Four protons in the 0g9/2 shell with a Gaussian force: bounds on the lowest I = 2 level

Four protons occupy one j = 9/2 orbit, a finite basis of 10 states, as in the simplest model of ⁹⁴Ru on a ⁹⁰Zr core. In MeV,
H = −2 n₀ − 1.28 n₂ − 0.77 n₄ − 0.59 n₆ − 0.58 n₈,
where n_J counts the pairs of angular momentum J = 0, 2, …, 8. The pair energies come, scaled and rounded, from an attraction ∝ exp(−r²/μ²) that is the same in all partial waves, with μ = 1 in units of the oscillator length. Bound E, the lowest of the two levels with total spin I = 2.

Bounds are rounded outwards (lower ones down, upper ones up), and the certificate's collected terms down. Gaps and percentages come from the printed numbers.

⟨H⟩ depends only on the mean n_J ≥ 0, so minimizing it under any conditions that every state obeys bounds E from below. There are 4·3/2 = 6 pairs, so E ≥ 6·(−2) = −12. Written as a sum over pairs, I² fixes X = 6 n₂ + 20 n₄ + 42 n₆ + 72 n₈ at I(I + 1) + 4·2·j(j + 1) = 6 + 198 = 204. These sum rules give −7.98, at n₀ = 19/6 and n₈ = 17/6.

The square of the rank-k multipole operator (k = 2, …, 9) can't be negative. Recoupled into pairs, it is G_k = 4 + 2 Σ R_k(J) n_J ≥ 0, with R_k(J) = −10{9/2 9/2 J; 9/2 9/2 k} (a 6j symbol). With v particles unpaired (the seniority), the quasi-spin Casimir gives n₀ = (4 − v)(8 − v)/20. The levels divide into 1 with v = 2 and 1 with v = 4, so n₀ ≤ 3/5.

Of these 9 inequalities the minimum violates five. Each step imposes the violated one that raises the bound most. Only the closest runners-up are named, and bounds come from the unrounded minima.
1. Imposing n₀ ≤ 3/5 gives E ≥ −6.30, at n₀ = 3/5, n₂ = 14/5 and n₈ = 13/5. In its place, G₃ (which was −5.1) would give −6.31, G₉ (which was −2.3) would give −6.35 and G₅ (which was −3.7) would give −7.08.
2. G₃ = 4 − (858 n₀ + 299 n₂ − 347 n₄ − 160 n₆ + 420 n₈)/429 is −56/33 there. Imposing G₃ ≥ 0 gives E ≥ −5.91, at n₀ = 3/5, n₂ ≈ 1.95, n₄ ≈ 1.08 and n₈ ≈ 2.37. In its place, G₉ (which was −0.26) would give −6.14.
Now all 9 hold. For a certificate, subtract the conditions with rounded multipliers, collect terms, and give all 6 pairs the lowest coefficient:
H ≥ H − 0.35 (3/5 − n₀) − 0.231 G₃ − 0.0116 (X − 204)
≥ 1.232 − 1.188 n₀ − 1.189 n₂ − 1.189 n₄ − 1.164 n₆ − 1.190 n₈
≥ 1.232 − 6·1.190 ≥ −5.91.
Leaving out one group at a time, the linear program falls to −6.30 without the odd-rank G_k and to −6.24 without seniority, and can spare the even-rank G_k.

Trial states in this sector bound E from above. One of greatest G₂, with n_J ≈ 0.56, 1.36, 1.58, 0.52, 1.98, gives E ≤ −5.53. The best I = 2 vector in 16 determinants (8 ms), with n_J ≈ 0.60, 1.43, 1.25, 0.85, 1.87, gives E ≤ −5.57. (The state of seniority 2 does as well, to two decimals.) The best vector's excess of 0.34 MeV over −5.91 comes from the certificate's terms (multiplier times value in the unrounded state), led by 0.231·1.30 for G₃ (88%) and 0.026·0.849 for n₆ (6%). The other 6% is rounding and smaller terms.

For O of the form a†a†a† (T1) or a†a†a (T2), the three-body terms of O†O + OO† ≥ 0 cancel, which leaves 22 matrix conditions on the n_J, of size ≤ 5. Step 2 violates eight, above all T2 at rank 3/2. That one implies −79 n₀ + 129 n₄ + 200 n₆ − 98 n₈ ≥ 0, where step 2 has −140, and this cut alone gives −5.88. With all 22, a minimum (uncertified) has n_J ≈ 0.60, 1.65, 0.98, 0.83, 1.94.
conditions | E ≥ | gap | time
sum rules | −7.98 | 203% | <1 ms
linear program | −5.91 | 29% | <1 ms
+ T1 | −5.88 | 26% | 20 ms
+ T2 | −5.69 | 10% | 40 ms
Gaps to the upper bound are shares of the 1.19 MeV of binding below −4.38, the mean energy of all states. So −5.69 ≤ E ≤ −5.57 MeV, with the lower bound from the T2 row, whose own certificate isn't printed.

Adding ⟨H⟩ ≤ −5.57 and extremizing each n_J encloses its mean in the true lowest state.
J | linear program | + T1, T2
0 | 0.00 to 0.60 | 0.39 to 0.60
2 | 1.22 to 3.12 | 1.27 to 1.93
4 | 0.00 to 2.00 | 0.51 to 1.79
6 | 0.00 to 2.35 | 0.24 to 1.74
8 | 1.32 to 2.43 | 1.54 to 2.10
An average state has n₀ = 2/15, so the lowest one has at least 2.9 times as many J = 0 pairs.